Sturmian bounds for H₇⁶⁺ as a piece of the diamond lattice

Nuclei 1–7, each of charge 1, are fixed at (0,2,0), (1,1,1), (2,0,0), (2,2,2), (3,3,1), (4,4,2) and (5,5,1), in units of 0.6/√3. An electron in ℝ³, at distances r₁, …, r₇ from them, has H = −½Δ − 1/r₁ − … − 1/r₇ in atomic units. We enclose its ground energy E.

Bounds are rounded outwards (lower ones down, upper ones up), and the ratios Mv/v up for E's lower bound and down for its upper one. Gaps and percentages of −E come from the printed bounds.

The point group Cs makes the sites within {1,3} equivalent. The table gives the distances Rᵢⱼ, the potential of the other charges Zⱼ, and ⟨H⟩ (rounded up) in each nucleus's own 1s orbital. Distances, overlaps and matrices are shown rounded, but used unrounded.
site | to 1 | to 2 | to 3 | to 4 | to 5 | to 6 | to 7 | Σ Zⱼ/Rᵢⱼ | 1s energy
1 | 0 | 0.6 | 0.980 | 0.980 | 1.15 | 1.70 | 2.05 | 5.66 | −4.51
2 | 0.6 | 0 | 0.6 | 0.6 | 0.980 | 1.51 | 1.96 | 7.19 | −4.88
4 | 0.980 | 0.6 | 0.980 | 0 | 0.6 | 0.980 | 1.51 | 7.06 | −5.01
5 | 1.15 | 0.980 | 1.15 | 0.6 | 0 | 0.6 | 0.980 | 7.12 | −5.06
6 | 1.70 | 1.51 | 1.70 | 0.980 | 0.6 | 0 | 0.6 | 6.19 | −4.61
7 | 2.05 | 1.96 | 2.05 | 1.51 | 0.980 | 0.6 | 0 | 4.84 | −4.08
Site 5 gives E ≤ −5.06, and merging all 7 units of charge gives E ≥ −24.5.

In the inner product of −½Δ + k²/2, k/rᵢ = Σₙ Pᵢₙ/n, where Pᵢₙ projects on the n² Sturmians of shell n about site i (hydrogen orbitals, all with exponent k). So H ≥ −k²/2 exactly when K = Σ ZᵢPᵢₙ/n is at most k (Birman–Schwinger). Past shell N, replacing 1/n by 1/(N+1) raises K and gives a lower bound on E, while replacing it by 0 gives an upper bound. As Σₙ Pᵢₙ = 1, either leaves a finite matrix.

For N = 1, K ≤ 3.5 + ½Σ ZᵢPᵢ₁, and that sum's nonzero eigenvalues are those of Mᵢⱼ = S(Rᵢⱼ)Zⱼ, with the overlap S(R) = (1+kR)e^(−kR). For a positive v, the top one lies between the least and greatest (Mv)ᵢ/vᵢ (Collatz–Wielandt). At k = 4.4, S(0.6) = 0.260, S(0.980) = 0.071, S(1.15) = 0.039, S(1.51) = 0.010, S(1.70) = 0.0048, S(1.96) = 0.0017 and S(2.05) = 0.0012. Here are M, with its columns summed over equivalent sites, and a v:
M | 1,3 | 2 | 4 | 5 | 6 | 7 | v | Mv/v
1 | 1.071 | 0.260 | 0.071 | 0.039 | 0.005 | 0.001 | 2 | 1.632
2 | 0.520 | 1 | 0.260 | 0.071 | 0.010 | 0.002 | 3 | 1.685
4 | 0.143 | 0.260 | 1 | 0.260 | 0.071 | 0.010 | 3 | 1.666
5 | 0.077 | 0.071 | 0.260 | 1 | 0.260 | 0.071 | 3 | 1.580
6 | 0.010 | 0.010 | 0.071 | 0.260 | 1 | 0.260 | 2 | 1.652
7 | 0.002 | 0.002 | 0.010 | 0.071 | 0.260 | 1 | 1 | 1.774
So K ≤ 3.5 + 1.774/2 ≤ 4.4, and E ≥ −9.68.
For the upper bound, K ≥ Σ ZᵢPᵢ₁. At k = 2.6, S(0.6) = 0.538, S(0.980) = 0.278, S(1.15) = 0.201, S(1.51) = 0.097, S(1.70) = 0.066, S(1.96) = 0.037 and S(2.05) = 0.031. Here are M, with its columns summed over equivalent sites, and a v:
M | 1,3 | 2 | 4 | 5 | 6 | 7 | v | Mv/v
1 | 1.278 | 0.538 | 0.278 | 0.201 | 0.066 | 0.031 | 3 | 2.719
2 | 1.076 | 1 | 0.538 | 0.278 | 0.097 | 0.037 | 4 | 2.714
4 | 0.555 | 0.538 | 1 | 0.538 | 0.278 | 0.097 | 4 | 2.749
5 | 0.402 | 0.278 | 0.538 | 1 | 0.538 | 0.278 | 4 | 2.659
6 | 0.131 | 0.097 | 0.278 | 0.538 | 1 | 0.538 | 3 | 2.706
7 | 0.061 | 0.037 | 0.097 | 0.278 | 0.538 | 1 | 2 | 2.723
So K reaches 2.659 ≥ 2.6, and E ≤ −3.38.

More shells, with k tuned, give these bounds in interval arithmetic. Only functions invariant under Cs are needed, as the ground state is positive.
N | functions | tail 7/(N+1) | lower | upper | gap/(−E) | time
1 | 6 | 7/2 | −9.40 | −3.53 | 84% | 90 ms
2 | 25 | 7/3 | −7.44 | −5.41 | 29% | 70 ms
3 | 64 | 7/4 | −7.10 | −6.41 | 9.9% | 80 ms
4 | 130 | 7/5 | −7.02 | −6.78 | 3.4% | 80 ms
6 | 371 | 1 | −6.981 | −6.939 | 0.60% | 0.2 s
8 | 804 | 7/9 | −6.975 | −6.960 | 0.22% | 1.2 s
11 | 1936 | 7/12 | −6.9723 | −6.9670 | 0.076% | 7.3 s
From N = 6 to 11 the gap falls like N^−3.4. The upper bound passes site 5's −5.06 by N = 2. An uncertified Ritz calculation in 337 Gaussians gives −6.9701.

A cut only misprices the weight beyond it. Here, uncertified, are the N = 11 trial state's weights ⟨Pᵢₙ⟩ in percent, the Gaussians' ⟨1/rᵢ⟩ = −∂E/∂Zᵢ, and the same derivative of the N = 2 lower bound.
site | n=1 | 2 | 3 | 4 | 5 | 6 | n>6 | ⟨1/rᵢ⟩ | at N=2
1 | 15.8 | 37.7 | 32.2 | 9.5 | 2.5 | 1.0 | 1.3 | 1.19 | 1.41
2 | 38.1 | 39.7 | 15.0 | 4.6 | 1.4 | 0.5 | 0.7 | 1.58 | 1.90
4 | 45.2 | 43.0 | 9.2 | 1.6 | 0.4 | 0.2 | 0.4 | 1.72 | 1.88
5 | 40.2 | 38.8 | 17.0 | 2.3 | 0.9 | 0.3 | 0.5 | 1.62 | 1.71
6 | 13.7 | 28.8 | 31.5 | 17.3 | 5.0 | 1.7 | 2.0 | 1.09 | 1.27
7 | 3.2 | 13.2 | 26.9 | 28.6 | 16.6 | 5.7 | 5.8 | 0.755 | 1.03
So ⟨−½Δ⟩ ≈ −6.970 + 2×1.19 + 1.58 + 1.72 + 1.62 + 1.09 + 0.755 ≈ 2.2. Cutting only some sites from 8 shells to 2 drops the lower bound from −6.975 to −7.162 for {7} (2.7% of −E), −7.074 for {1,3} (1.4%), −7.054 for {6} (1.1%), −6.998 for {2} (0.33%), −6.989 for {5} (0.20%) and −6.984 for {4} (0.13%).

Multiplying every length by t, at N = 8, with the nuclear repulsion U ≥ 21.85/t:
t | E | gap/(−E) | E + U at least
0.25 | [−15.3351, −15.3268] | 0.054% | 72.0
0.5 | [−10.8182, −10.8084] | 0.091% | 32.8
0.75 | [−8.448, −8.435] | 0.15% | 20.6
1 | [−6.975, −6.960] | 0.22% | 14.8
1.25 | [−5.966, −5.948] | 0.30% | 11.5
1.5 | [−5.228, −5.206] | 0.42% | 9.33
2 | [−4.216, −4.187] | 0.69% | 6.70
E rises with t (Lieb–Simon), so each row's lower bound holds out to the next, starting from −24.5 at t = 0. That keeps E + U above hydrogen's −0.5 for all t ≤ 2.